Sharing the kinetic energy among the terms of the potential 10r + 0.25r^(3/2) + r²

In the continuum in three dimensions, H = −∇² + V(r) (ħ = 1, mass ½), with V(r) = 10r + 0.25r^(3/2) + r². Bound the lowest level E for ℓ = 1, ℓ = 3 and ℓ = 5 by splitting H into three one-term problems. Errors, in brackets, are relative to the kinetic energy.

Bounds are rounded outwards (lower ones down, upper ones up), and the scaled levels ε are rounded down. Errors come from the printed numbers.

Give each term a share x of T = −∇². The lowest level of a sum is at least the sum of the lowest levels, which by scaling are 10^(2/3) x^(1/3) ε for 10r, 0.25^(4/7) x^(3/7) ε for 0.25r^(3/2) and √x ε for r². Each ε is the level for coefficients of unit size. It depends on λ, where the centrifugal term is (λ² − ¼)/r². For r², ε = 2 + 2λ. Validated node counts bound ε from below in the other cases. The best shares make ⟨T⟩ equal in the pieces' own ground states. Next, λ²/r² can have its own shares y, so that a piece's kinetic part is proportional to x(−d²/dr² − 1/(4r²)) + yλ²/r², and its own λ is λ√(y/x). The best y make the pieces agree on ⟨1/r²⟩ too. Moments are uncertified, as is a piece's slack, which is its energy in the true state minus its lowest level. Errors are measured from the middle of the true level's interval.

For ℓ = 1, λ = 1.5, and the true level has 16.978823 < E < 16.978824, ⟨T⟩ ≈ 6.05 and ⟨1/r²⟩ ≈ 1.68. With ε = 3.36125, 4.25082 and 5, equal shares give 10.818 + 1.202 + 2.887, or E ≥ 14.90 (34%), and ⟨T⟩ ≈ 10.8, 1.55 and 4.33. Shares 0.7983, 0.0307 and 0.171 give 14.47292 + 0.43258 + 2.06761, or E ≥ 16.9731 (0.095%), with ⟨T⟩ ≈ 6.04, 6.04 and 6.05, and ⟨1/r²⟩ ≈ 1.69, 1.65 and 1.61. With both kinds of share:
term | x | y | own λ | ε | level | ⟨1/r²⟩ | share of slack
10r | 0.778 | 0.8124 | 1.5328 | 3.39209 | 14.48084 | 1.68 | 24%
0.25r^(3/2) | 0.032 | 0.0296 | 1.4427 | 4.16513 | 0.43146 | 1.68 | 2%
r² | 0.19 | 0.158 | 1.3679 | 4.73572 | 2.06425 | 1.68 | 74%
This sums to E ≥ 16.9765 (0.038%), so y removes 59% of the error. The radial function r exp(−½(r/b)²) has ⟨H⟩ ≈ 2.5/b² + 15.0451b + 0.479421b^(3/2) + 2.5b². At b = 0.643 that is 6.0467 + 9.6740 + 0.2472 + 1.0336, so E ≤ 17.002 (0.38%). The radial function r exp(−½(r/b)^1.8) has ⟨H⟩ ≈ 1.9748431/b² + 16.8819216b + 0.571859b^(3/2) + 3.1766633b². At b = 0.571 that is 6.0570391 + 9.6395772 + 0.2467420 + 1.0357225, so E ≤ 16.97909 (0.0044%).

For ℓ = 3, λ = 3.5, and the true level has 26.2455430 < E < 26.2455431, ⟨T⟩ ≈ 9.53 and ⟨1/r²⟩ ≈ 0.618. With ε = 5.05092, 7.10007 and 9, equal shares give 16.255 + 2.008 + 5.196, or E ≥ 23.45 (29%), and ⟨T⟩ ≈ 16.3, 2.58 and 7.79. Shares 0.7431, 0.0339 and 0.223 give 21.23503 + 0.75390 + 4.25006, or E ≥ 26.2389 (0.070%), with ⟨T⟩ ≈ 9.53, 9.53 and 9.53, and ⟨1/r²⟩ ≈ 0.622, 0.613 and 0.605. With both kinds of share:
term | x | y | own λ | ε | level | ⟨1/r²⟩
10r | 0.704 | 0.7526 | 3.6188 | 5.142 | 21.23194 | 0.619
0.25r^(3/2) | 0.036 | 0.0334 | 3.3712 | 6.92319 | 0.75430 | 0.618
r² | 0.26 | 0.214 | 3.1753 | 8.35065 | 4.25801 | 0.618
This sums to E ≥ 26.2442 (0.014%), so y removes 80% of the error. The radial function r³ exp(−½(r/b)^1.8) has ⟨H⟩ ≈ 3.35440733/b² + 23.8588903b + 0.9430223b^(3/2) + 6.0503638b². At b = 0.593 that is 9.5390783 + 14.1483219 + 0.4306297 + 2.1276044, so E ≤ 26.245635 (0.00096%).

For ℓ = 5, λ = 5.5, and the true level has 34.510149 < E < 34.510150, ⟨T⟩ ≈ 12.7 and ⟨1/r²⟩ ≈ 0.361. With ε = 6.49301, 9.76623 and 13, equal shares give 20.90 + 2.76 + 7.51, or E ≥ 31.1 (27%), and ⟨T⟩ ≈ 20.9, 3.55 and 11.3. Shares 0.7022, 0.0358 and 0.262 give 26.78755 + 1.06152 + 6.65417, or E ≥ 34.5032 (0.055%), with ⟨T⟩ ≈ 12.7, 12.7 and 12.7, and ⟨1/r²⟩ ≈ 0.363, 0.359 and 0.355. With both kinds of share:
term | x | y | own λ | ε | level | ⟨1/r²⟩
10r | 0.652 | 0.7106 | 5.7418 | 6.65632 | 26.790659 | 0.361
0.25r^(3/2) | 0.038 | 0.0354 | 5.3085 | 9.51671 | 1.061178 | 0.361
r² | 0.31 | 0.254 | 4.9785 | 11.957 | 6.657376 | 0.361
This sums to E ≥ 34.50921 (0.0074%), so y removes 86% of the error. The radial function r⁵ exp(−½(r/b)^1.8) has ⟨H⟩ ≈ 4.664795/b² + 29.48766b + 1.286439b^(3/2) + 9.071676b². At b = 0.606 that is 12.702445 + 17.869522 + 0.606873 + 3.331446, so E ≤ 34.51029 (0.0011%).